Completing the square for a quartic single well

(a) A particle on the line has H = −d²/dx² + V with V = x⁴/4 − x³/4 + x²/4 (ħ²/2m = 1). E₀ is its lowest energy. Bound E₀ from below by factorizing H, and from above by a trial state.
(b) As in (a), with V = x⁴/4 − x³/4 + x²/2.
(c) As in (a), with V = x⁴/4 − x³/4 + x².

Bounds are rounded outwards (lower ones down, upper ones up). Gaps, and the percentages by which bounds miss, come from the rounded numbers as printed.

(a) For real W(x), integrating ‖ψ′ + Wψ‖² by parts gives H = A†A + U, with A = d/dx + W and U = V + W′ − W². As A†A ≥ 0, E₀ ≥ inf U, and a number lies under U if the difference can be written with no negative term.

With W = ax, U = x⁴/4 − x³/4 + (1/4 − a²)x² + a, and inf U is largest near a = 0.578. For W = x/2,
  W′ = 1/2 and W² = x²/4
  U = x⁴/4 − x³/4 + 1/2
  U − 7/15 = x⁴/4 − x³/4 + 1/30 = (x − 3/4)²[(1/4)(x + 1/4)² + 1/32] + 107/15360 ≥ 0
so E₀ ≥ 7/15 > 0.466.

With W = bx + a, U = x⁴/4 − x³/4 + (1/4 − b²)x² − 2abx + b − a², and inf U is largest near a = −0.113 and b = 0.714. For W = 2x/3 − 1/12,
  W′ = 2/3 and W² = 4x²/9 − x/9 + 1/144
  U = x⁴/4 − x³/4 − 7x²/36 + x/9 + 95/144
  U − 9/16 = x⁴/4 − x³/4 − 7x²/36 + x/9 + 7/72 = (1/4)(x² − x/2 − 7/12)² + (5/144)(x − 1/2)² + 1/288 ≥ 0
so E₀ ≥ 9/16 > 0.562.

Upper bound. The mean energy of any trial state is at least E₀. Take ψ = φ = e^(−(x − 1/4)²/2), so that ψ′/φ = 1/4 − x. Averaging over the normalized φ², x is Gaussian with mean 1/4 and variance 1/2, so ⟨x⟩ = 1/4, ⟨x²⟩ = 9/16, ⟨x³⟩ = 25/64 and ⟨x⁴⟩ = 241/256. Then
  kinetic = ⟨x² − x/2 + 1/16⟩ = 9/16 − 1/8 + 1/16 = 1/2
  potential = ⟨x⁴/4 − x³/4 + x²/4⟩ = 241/1024 − 25/256 + 9/64 = 285/1024
and E₀ ≤ 1/2 + 285/1024 = 797/1024 < 0.779.

So 0.562 ≤ E₀ ≤ 0.779, a gap of 28% of the zero-point energy. Numerically (uncertified) E₀ ≈ 0.7648. On the same scale the lower bounds 0.466 and 0.562 miss it by 39% and 27%, and the upper by 1.9%. In the numerical state, and for the last W, ⟨A†A⟩ makes up 24% of E₀ − 9/16 and ⟨U − 9/16⟩ the other 76%.

(b) With W = ax, U = x⁴/4 − x³/4 + (1/2 − a²)x² + a, and inf U is largest near a = 0.729. For W = 2x/3,
  W′ = 2/3 and W² = 4x²/9
  U = x⁴/4 − x³/4 + x²/18 + 2/3
  U − 53/81 = x⁴/4 − x³/4 + x²/18 + 1/81 = (x − 2/3)²[(1/4)(x + 1/6)² + 1/48] + x²/36 ≥ 0
so E₀ ≥ 53/81 > 0.654.

With W = bx + a, U = x⁴/4 − x³/4 + (1/2 − b²)x² − 2abx + b − a², and inf U is largest near a = −0.0818 and b = 0.845. For W = 5x/6 − 1/12,
  W′ = 5/6 and W² = 25x²/36 − 5x/36 + 1/144
  U = x⁴/4 − x³/4 − 7x²/36 + 5x/36 + 119/144
  U − 3/4 = x⁴/4 − x³/4 − 7x²/36 + 5x/36 + 11/144 = (1/4)(x² − x/2 − 11/20)² + (13/720)(x + 1/26)² + 23/31200 ≥ 0
so E₀ ≥ 3/4 = 0.75.

Upper bound. Take ψ = φ = e^(−(x − 1/6)²/2), so that ψ′/φ = 1/6 − x. Averaging over the normalized φ², x is Gaussian with mean 1/6 and variance 1/2, so ⟨x⟩ = 1/6, ⟨x²⟩ = 19/36, ⟨x³⟩ = 55/216 and ⟨x⁴⟩ = 1081/1296. Then
  kinetic = ⟨x² − x/3 + 1/36⟩ = 19/36 − 1/18 + 1/36 = 1/2
  potential = ⟨x⁴/4 − x³/4 + x²/2⟩ = 1081/5184 − 55/864 + 19/72 = 2119/5184
and E₀ ≤ 1/2 + 2119/5184 = 4711/5184 < 0.909.

So 0.750 ≤ E₀ ≤ 0.909, a gap of 18% of the zero-point energy. Numerically (uncertified) E₀ ≈ 0.8988. On the same scale the lower bounds 0.654 and 0.750 miss it by 27% and 17%, and the upper by 1.1%. In the numerical state, and for the last W, ⟨A†A⟩ makes up 19% of E₀ − 3/4 and ⟨U − 3/4⟩ the other 81%.

(c) With W = ax, U = x⁴/4 − x³/4 + (1 − a²)x² + a, and inf U is largest near a = 0.993. For W = x,
  W′ = 1 and W² = x²
  U = x⁴/4 − x³/4 + 1
  U − 997/1024 = x⁴/4 − x³/4 + 27/1024 = (x − 3/4)²[(1/4)(x + 1/4)² + 1/32] ≥ 0
so E₀ ≥ 997/1024 > 0.973.

With W = bx + a, U = x⁴/4 − x³/4 + (1 − b²)x² − 2abx + b − a², and inf U is largest near a = −0.0513 and b = 1.08. For W = 11x/10 − 3/50,
  W′ = 11/10 and W² = 121x²/100 − 33x/250 + 9/2500
  U = x⁴/4 − x³/4 − 21x²/100 + 33x/250 + 2741/2500
  U − 407/400 = (1/4)(x² − x/2 − 11/20)² + (1/400)(x − 11/10)² + 1/4000 ≥ 0
so E₀ ≥ 407/400 > 1.017.

Upper bound. Take ψ = φ = e^(−3(x − 1/8)²/5), so that ψ′/φ = 3/20 − 6x/5. Averaging over the normalized φ², x is Gaussian with mean 1/8 and variance 5/12, so ⟨x⟩ = 1/8, ⟨x²⟩ = 83/192, ⟨x³⟩ = 81/512 and ⟨x⁴⟩ = 6883/12288. Then
  kinetic = ⟨36x²/25 − 9x/25 + 9/400⟩ = 249/400 − 9/200 + 9/400 = 3/5
  potential = ⟨x⁴/4 − x³/4 + x²⟩ = 6883/49152 − 81/2048 + 83/192 = 8729/16384
and E₀ ≤ 3/5 + 8729/16384 = 92797/81920 < 1.133.

So 1.017 ≤ E₀ ≤ 1.133, a gap of 10% of the zero-point energy. Numerically (uncertified) E₀ ≈ 1.1265. On the same scale the lower bounds 0.973 and 1.017 miss it by 14% and 9.7%, and the upper by 0.58%. In the numerical state, and for the last W, ⟨A†A⟩ makes up 11% of E₀ − 407/400 and ⟨U − 407/400⟩ the other 89%.